Local energies for atoms coupled to cavities on a graph of five sites and six bonds

The bonds ⟨ij⟩ are 1–2, 1–3, 2–3, 2–4, 3–4, 3–5. N bosonic excitations hop by −Σ t(bᵢ†bⱼ + bⱼ†bᵢ). On site 5 a two-level atom holds at most one, at energy δ, and elsewhere a cavity holds any number, at energy 0. Enclose the lowest eigenvalue E₀ for
  (a) N = 2; t = 2 on 3–5 and 1 elsewhere; δ = −3
  (b) N = 2; t = 3 on 1–2, 2–3, 2–4 and 2 elsewhere; δ = −3

Bounds are rounded outwards (lower ones down, upper ones up). Percentages come from the rounded numbers as printed.

(a) Use the symmetric wavefunction ψ of the N positions, labelled by the sites' occupations. A hop from a site with n bosons then carries a factor n. No off-diagonal element is positive, so by Perron–Frobenius some ground state is nonnegative and has every symmetry. Up to the site permutation (1 4), the amplitudes (with their weights) are ψ₁ on 20000 (2), ψ₂ on 11000 (4), ψ₃ on 10100 (4), ψ₄ on 10010 (2), ψ₅ on 10001 (4), ψ₆ on 02000 (1), ψ₇ on 01100 (2), ψ₈ on 01001 (2), ψ₉ on 00200 (1), ψ₁₀ on 00101 (2). The weight w counts the configurations that share an amplitude, times N!/Π nᵢ!. H is symmetric for the squared norm Σ wψ², and ⟨H⟩ = Σ wψ(Hψ)/Σ wψ². On the amplitudes, H acts as
  (Hψ)₁ = −2ψ₂ − 2ψ₃
  (Hψ)₂ = −ψ₁ − ψ₃ − ψ₄ − ψ₆ − ψ₇
  (Hψ)₃ = −ψ₁ − ψ₂ − ψ₄ − 2ψ₅ − ψ₇ − ψ₉
  (Hψ)₄ = −2ψ₂ − 2ψ₃
  (Hψ)₅ = −2ψ₃ − 3ψ₅ − ψ₈ − ψ₁₀
  (Hψ)₆ = −4ψ₂ − 2ψ₇
  (Hψ)₇ = −2ψ₂ − 2ψ₃ − ψ₆ − 2ψ₈ − ψ₉
  (Hψ)₈ = −2ψ₅ − 2ψ₇ − 3ψ₈ − ψ₁₀
  (Hψ)₉ = −4ψ₃ − 2ψ₇ − 4ψ₁₀
  (Hψ)₁₀ = −2ψ₅ − ψ₈ − 2ψ₉ − 3ψ₁₀
The row sums are −4, −5, −7, −4, −7, −6, −8, −8, −10, −8, so E₀ ≥ −10 (Gershgorin).

For any positive ψ, the lowest level is a weighted average of the entry-by-entry ratios Hψ/ψ, as the overlap of ψ with that nonnegative ground state shows. So the least ratio is a lower bound (Barta), while ⟨H⟩ is an upper bound. ψ = (1, 1, 2, 1, 2, 1, 2, 3, 3, 3) gives Hψ = (−6, −7, −12, −6, −16, −8, −16, −20, −24, −22), with ratios of about −6, −7, −6, −6, −8, −8, −8, −6.67, −8, −7.33. The least gives E₀ ≥ −8, and ⟨H⟩ = (−12 − 28 − 96 − 12 − 128 − 8 − 64 − 120 − 72 − 132)/(2 + 4 + 16 + 2 + 16 + 1 + 8 + 18 + 9 + 18) = −336/47 ≤ −7.1489.

ψ = (4, 5, 9, 4, 11, 6, 11, 14, 17, 16) gives Hψ = (−28, −34, −63, −28, −81, −42, −79, −102, −122, −118), with ratios of about −7, −6.8, −7, −7, −7.36, −7, −7.18, −7.29, −7.18, −7.375. The least gives E₀ ≥ −59/8 = −7.375, and ⟨H⟩ = (−224 − 680 − 2268 − 224 − 3564 − 252 − 1738 − 2856 − 2074 − 3776)/(32 + 100 + 324 + 32 + 484 + 36 + 242 + 392 + 289 + 512) ≤ −7.2271.

Hence −7.375 ≤ E₀ ≤ −7.2271, a gap of 3.5% of the trial energy's depth below the best unsymmetrized configuration (at −3). Numerically (uncertified) E₀ ≈ −7.2347, so the lower bound has 95% of the slack.

(b) Now
  (Hψ)₁ = −6ψ₂ − 4ψ₃
  (Hψ)₂ = −3ψ₁ − 3ψ₃ − 3ψ₄ − 3ψ₆ − 2ψ₇
  (Hψ)₃ = −2ψ₁ − 3ψ₂ − 2ψ₄ − 2ψ₅ − 3ψ₇ − 2ψ₉
  (Hψ)₄ = −6ψ₂ − 4ψ₃
  (Hψ)₅ = −2ψ₃ − 3ψ₅ − 3ψ₈ − 2ψ₁₀
  (Hψ)₆ = −12ψ₂ − 6ψ₇
  (Hψ)₇ = −4ψ₂ − 6ψ₃ − 3ψ₆ − 2ψ₈ − 3ψ₉
  (Hψ)₈ = −6ψ₅ − 2ψ₇ − 3ψ₈ − 3ψ₁₀
  (Hψ)₉ = −8ψ₃ − 6ψ₇ − 4ψ₁₀
  (Hψ)₁₀ = −4ψ₅ − 3ψ₈ − 2ψ₉ − 3ψ₁₀
The row sums are −10, −14, −14, −10, −10, −18, −18, −14, −18, −12, so E₀ ≥ −18.

ψ = (2, 3, 3, 2, 2, 4, 4, 3, 4, 3) gives Hψ = (−30, −41, −41, −30, −27, −60, −60, −38, −60, −34), with ratios of about −15, −13.67, −13.67, −15, −13.5, −15, −15, −12.67, −15, −11.33. The least gives E₀ ≥ −15, and ⟨H⟩ = (−120 − 492 − 492 − 120 − 216 − 240 − 480 − 228 − 240 − 204)/(8 + 36 + 36 + 8 + 16 + 16 + 32 + 18 + 16 + 18) = −236/17 ≤ −13.8823.

ψ = (9, 13, 12, 9, 6, 18, 17, 9, 16, 8) gives Hψ = (−126, −178, −170, −126, −85, −258, −244, −121, −230, −107), with ratios of about −14, −13.69, −14.17, −14, −14.17, −14.33, −14.35, −13.44, −14.375, −13.375. The least gives E₀ ≥ −115/8 = −14.375, and ⟨H⟩ = (−2268 − 9256 − 8160 − 2268 − 2040 − 4644 − 8296 − 2178 − 3680 − 1712)/(162 + 676 + 576 + 162 + 144 + 324 + 578 + 162 + 256 + 128) = −7417/528 ≤ −14.0473.

Hence −14.375 ≤ E₀ ≤ −14.0473, a gap of 3.0% of the trial energy's depth below the best unsymmetrized configuration (at −3). Numerically E₀ ≈ −14.0563, so the lower bound has 97% of the slack.